He⁺ in a hard sphere with a field gradient

In atomic units and without spin, H = ½p² − 2/r − 0.2(2z² − x² − y²) in the continuum ball r < 3, with ψ = 0 at its wall. Enclose E, the lowest level with L_z = 2 and odd parity in z. Levels are counted within that sector.

Bounds are rounded outwards (lower ones and floors down, upper ones up). Gaps come from the printed numbers.

Split off U = −0.2(2z² − x² − y²), which is at least −3.6 in the ball. The rest separates, and local energies bound its first levels:
level | orbital | at least | with U = −3.6
1 | 4f | 1.686 | −1.914
2 | 6h | 3.931 | 0.331
3 | 5f | 4.773 | 1.173
4 | 8k | 6.667 | 3.067
5 | 7h | 8.229 | 4.629

Try f = r³(3 − r)Y(3, 2), where Y(ℓ, m) are normalized spherical harmonics with Condon–Shortley signs.
  (2z² − x² − y²)Y(3, 2) = r²[(2√11/11)Y(5, 2)], and ⟨r²⟩ = 135/26.
With ⟨½p²⟩ = 55/18 and ⟨1/r⟩ = 11/24, E ≤ 55/18 − 11/12 ≤ 2.139, and the variance is 5.456. Temple's bound E ≥ ⟨H⟩ − variance/(ρ − ⟨H⟩) needs a floor ρ under level 2 but above ⟨H⟩, and 0.331 is too low.

To raise it, replace U by sU − 3.6(1 − s), so that every level rises with s. A floor ρ for one level then stays valid at larger s. There, each negative root of (H − ρ)v = μ(H − ρ)²v in a basis gives a floor ρ + 1/μ for one of the levels below (Lehmann). With 56 polynomials, and each s chosen beforehand from their Ritz values:
s | floor used | new floors, from level 1 | seconds, given the matrices
0.45 | 4.629 for level 5 | −0.322, 1.788, 2.800, 4.481 | 0.004
0.9 | 4.481 for level 4 | 1.208, 3.204, 4.427 | 0.003
1 | 4.427 for level 3 | 1.538, 3.516 | 0.003
With ρ = 3.516 as the floor for level 2, the single function f gives E ≥ 2.1389 − 5.456/1.377 ≥ −1.9. Four orthogonal functions, each normalized, do better:
function | row of H | row of H² | coefficient
r³(3 − r)Y(3, 2) | 2.1389, 1.4456, −0.6536, 0 | 10.0304, 24.6957, −5.0232, −3.0874 | 100
r³(3 − r)(r − 9/4)Y(3, 2) | 1.4456, 6.3796, −0.3402, −0.5152 | 24.6957, 93.4905, −6.5597, −12.3343 | −26
r⁵(3 − r)Y(5, 2) | −0.6536, −0.3402, 4.6294, 2.7794 | −5.0232, −6.5597, 43.8710, 95.2292 | 18
r⁵(3 − r)(r − 39/16)Y(5, 2) | 0, −0.5152, 2.7794, 11.5459 | −3.0874, −12.3343, 95.2292, 326.2862 | −5
That mixture has ⟨H⟩ ≈ 17304.2859/11025 ≈ 1.5695, ⟨H²⟩ ≈ 28252.8822/11025 ≈ 2.5626 and variance 0.0993, so 1.518 ≤ E ≤ 1.570.

Lehmann's lower bound is Temple's for the best mixture. Here it and Ritz's upper bound use polynomials in r, x, y and z that vanish at the wall, and Δ ≈ 1.98 is the distance to level 2.
degree | functions | Lehmann from 3.516 | Ritz | gap/Δ | seconds, given the matrices
4 | 1 | −1.9 | 2.2 | 2.1 | 0.003
5 | 2 | 1.49 | 1.70 | 0.11 | 0.004
6 | 4 | 1.532 | 1.597 | 0.033 | 0.003
7 | 6 | 1.5375 | 1.5472 | 0.0049 | 0.003
8 | 9 | 1.5388 | 1.5418 | 0.0015 | 0.004
10 | 16 | 1.538963 | 1.539023 | 3.0e-5 | 0.004
12 | 25 | 1.5389673 | 1.5389693 | 1.0e-6 | 0.004
The first floor, 0.331, is below E itself.

The best function has ⟨2z² − x² − y²⟩ ≈ 1.58 (f has 0), and its largest weights are 0.92847 on Y(3, 2), 0.06985 on Y(5, 2), 0.00166 on Y(7, 2), 1.8e-5 on Y(9, 2) and 1.0e-7 on Y(11, 2) (uncertified).

Scaling the applied field:
factor | steps in s | level 2's floor before | after | lower | upper
0.1 | 1 | 3.571 | 3.900 | 1.68474 | 1.68475
0.3 | 1 | 2.851 | 3.635 | 1.67409 | 1.67410
0.7 | 2 | 1.411 | 3.659 | 1.61710 | 1.61711
1 | 3 | 0.331 | 3.516 | 1.53896 | 1.53897
1.3 | 4 | −0.749 | 3.365 | 1.42650 | 1.42651